Closed-walk bounds for the Γ-matrix Kitaev model on the simplex-decorated CdSO₄ net, K = (3, 3, 2, 2, 3)

Spins 3/2, each with five anticommuting Hermitian matrices Γ that square to 1, sit on the infinite CdSO₄ net with every site replaced by a fully connected group of sites, one for each of its bonds. Its 3D cell has eight sites (A1 to A4, B1 to B4), and A2(1,0,0) is A2 shifted by (1,0,0) cells. Each cell's 16 bonds form five symmetry classes:
class 1, K₁ = 3: A1–B1, A1–B2, A2–B1, A2–B2, A3–B3, A3–B4, A4–B3, A4–B4 (making squares)
class 2, K₂ = 3: A1–A2, A3–A4 (making dimers)
class 3, K₃ = 2: B1–B2, B3–B4 (making dimers)
class 4, K₄ = 2: A1–A2(1,0,0), A3–A4(0,−1,0) (making dimers)
class 5, K₅ = 3: B1–B3, B2–B4(0,0,1) (making dimers)
A site uses a different Γ for each of its bonds in H = Σ K ΓᵢΓⱼ. Bound the ground-state energy per site, e, without assuming a flux sector.

Bounds are rounded outwards (lower ones down, upper ones up), and any percentage after “over” down. Gaps come from the printed bounds.

Kitaev's mapping turns H into free Majorana fermions with conserved bond signs uᵢⱼ = −uⱼᵢ = ±1. For the best signs, e = −⟨|ε|⟩/2, averaged over the eigenvalues ε of Mᵢⱼ = iKuᵢⱼ. Row sums show |ε| ≤ 11. The moments μₙ = ⟨εⁿ⟩ count closed walks, and odd loops cancel against their reverses. Let w₁, w₂ be the mean product of iu around these loops, from −1 (π flux) to 1:
w₁: A1–A2–B2–B1, four squares a cell
w₂: A1–B1–A2–B2, two squares a cell
With ΣK² = 31 at A1 and 31 at B1,
  μ₂ = 31
  μ₄ = 1663 + 216w₁ + 162w₂
  μ₆ = 102124 + 24300w₁ + 18225w₂
  μ₈ = 6701089 + 2148768w₁ + 1640736w₂

Cauchy–Schwarz gives e ≥ −√μ₂/2 ≥ −2.7839. An even polynomial that touches t = |ε| from above at 4 and 7 uses more:
  116816 + 13605t² − 158t⁴ + t⁶ − 74536t = (t − 4)²(t − 7)²(149 + 22t + t²) ≥ 0.
Averaging gives 74536⟨|ε|⟩ ≤ 377941 − 9828w₁ − 7371w₂, which is at most 395140, at w₁ = −1 and w₂ = −1. So e ≥ −98785/37268 > −2.6507.

For a trial sector, take u = 1 along each bond as listed, but −1 on A2–B1, A3–B3, B1–B2, A1–A2(1,0,0) and A3–A4(0,−1,0), repeated in every cell. Then w₁ = −1 and w₂ = −1, and this sector has μ₄ = 1285 and μ₆ = 59599. Hölder's inequality gives e ≤ −√(μ₂³/μ₄)/2 ≤ −2.4074, and polynomials under |ε| of degree 8, 12, 16 and 32 give −2.5763, −2.6173, −2.6295 and −2.6339. An uncertified band sum is −2.6340.

Any even polynomial above |ε| on [0, 11] bounds e from below once every loop is given its worst flux. A linear program picks one of each degree, and Sturm's theorem checks it. The last two columns describe the uncertified optimum, and like the gap they use the loop relations.
degree | loop types | e ≥ | with loop relations | relative gap to −2.6339 | touches at t | w₁, w₂
2 | 0 | −2.7839 | −2.7839 | 5.7% | 5.6 | –
4 | 2 | −2.7282 | −2.7282 | 3.6% | 5.2, 11.0 | −1, −1
6 | 2 | −2.6487 | −2.6487 | 0.56% | 3.5, 7.0 | −1, −1
8 | 2 | −2.6451 | −2.6451 | 0.43% | 3.4, 6.9, 11.0 | −1, −1
10 | 9 | −2.6365 | −2.6365 | 0.099% | 2.9, 5.6, 7.3 | −1, −1
12 | 10 | −2.6360 | −2.6360 | 0.080% | 2.8, 5.5, 7.2, 11.0 | −1, −1
14 | 42 | −2.6357 | −2.6346 | 0.027% | 2.6, 4.6, 6.4, 7.4 | −1, −1
16 | 213 | −2.6357 | −2.6345 | 0.023% | 2.6, 4.5, 6.4, 7.4, 11.0 | −1, −1
The 4656 loop relations at degree 16 are among the linear inequalities that follow when two loops' signs fix that of a third.

The best lower bound is the table's entry for degree 16 with loop relations, from a separate polynomial that isn't printed. So −2.6345 ≤ e ≤ −2.6339. At degree 16 with the loop relations, w₁ ≥ −0.99 would force e ≥ −2.6336, so over 99% of those squares have π flux; and w₂ ≥ −0.99 would force e ≥ −2.6334, so over 99% of those squares have π flux.